Random pinning in a harmonic face-centred cubic lattice: the zero-point energy

Atoms of mass 1 on the infinite face-centred cubic lattice have one displacement x each. A site has 12 neighbours. A bond costs ½K(x_i − x_j)², with K = 1, and each site has a tether 2x². Independently, with probability 1/3, each tether has its stiffness multiplied by 16.
Bound the quantum ground-state energy per atom, e, with ħ = 1.

Bounds and ranges, including those in percent, are rounded outwards (lower ends down, upper ends up). Gaps and other percentages come from the printed bounds.

Let ξ = 1 or 16 be the factor on a tether's stiffness, so that ξ_k = ⟨ξᵏ⟩ = 6, 86, 1366, 21846. With D the force-constant matrix in mass-weighted coordinates, e = ½ tr √D per atom. This is 1.985740 to 1.985741 if every ξ = 1, and 4.357734 to 4.357735 if every ξ = 16. It is jointly concave in the ξ's and, as a trace norm, jointly convex in their square roots. By Jensen's inequality, the uniform crystal with ξ = 6 gives e ≤ 2.997, and that with ξ = 4 = ⟨√ξ⟩² gives e ≥ 2.640. Raising one ξ lowers D^(−1/2), and with it the slope of e in any other, so e is also concave in the probability. Two pure domains thus give e ≥ 2/3 × 1.985740 + 1/3 × 4.357734 ≥ 2.776.

At most μ₀ = 1 mode per atom can have ω > 0. The moments μ_k = tr Dᵏ per atom are sums over closed walks on the atoms. Staying has the weight (12 + 4ξ)/m, and stepping along a bond −K/m. Using one tether j times brings a factor ξ_j:
μ₁ = 12 + 4ξ₁ = 36
μ₂ = 156 + 96ξ₁ + 16ξ₂ = 2108
μ₃ = 2112 + 1872ξ₁ + 576ξ₂ + 64ξ₃ = 150304
μ₄ = 29340 + 33792ξ₁ + 14592ξ₂ + 384ξ₁² + 3072ξ₃ + 256ξ₄ = 11289756

Now 2e sums ω over the modes, and μ_k sums ω²ᵏ. By Hölder's inequality, e ≤ ½√(μ₀μ₁) ≤ 3.0000 and e ≥ ½√(μ₁³/μ₂) ≥ 2.3522. Polynomials that are nonnegative for ω ≥ 0 and have no odd power beyond ω, summed over the modes, do better:
(ω − 4)²(ω − 9)²(ω² + 26ω + 205) = ω⁶ − 230ω⁴ + 26365ω² − 158184ω + 265680 ≥ 0, so 316368e ≤ 265680μ₀ + 26365μ₁ − 230μ₂ + μ₃, or e ≤ 2.7825.
ω(ω − 4)²(ω − 9)²(205ω³ + 5330ω² + 48109ω + 158184) = 205ω⁸ − 41066ω⁶ + 2758285ω⁴ − 85710960ω² + 205006464ω ≥ 0, so 410012928e ≥ 85710960μ₁ − 2758285μ₂ + 41066μ₃ − 205μ₄, or e ≥ 2.7538.

Such polynomials with n double roots need the moments up to μ_2n, and the best roots are Gauss nodes. The moments are exact, from an expansion in the fluctuations of ξ with the listed number of terms.
n | μ_2n/μ_(2n−1) | terms | e ≥ | e ≤ | gap/upper bound | seconds from n − 1 to n
2 | 75.1 | 80 | 2.7667 | 2.7815 | 0.53% | 0.005
3 | 76.3 | 412 | 2.7731 | 2.7792 | 0.22% | 0.01
4 | 76.4 | 2084 | 2.77817 | 2.77857 | 0.014% | 0.03
5 | 76.5 | 10228 | 2.778356 | 2.778529 | 0.0062% | 0.1
6 | 76.6 | 49476 | 2.778506 | 2.778521 | 0.00054% | 0.5
7 | 76.7 | 236704 | 2.778514 | 2.778520 | 0.00022% | 2
In all, 2.778514 ≤ e ≤ 2.778520.

The random mixture lies 0.075% to 0.077% above two pure domains. At other probabilities, with n = 7:
probability | μ₁ | μ₂ | e ≥ | e ≤ | excess over domains
0.1 | 22 | 820 | 2.223841 | 2.223849 | 0.040% to 0.041%
0.25 | 31 | 1648 | 2.580553 | 2.580560 | 0.070% to 0.071%
0.5 | 46 | 3028 | 3.174027 | 3.174031 | 0.072% to 0.073%
0.75 | 61 | 4408 | 3.766371 | 3.766372 | 0.043% to 0.044%
0.9 | 70 | 5236 | 4.121298 | 4.121299 | 0.018% to 0.019%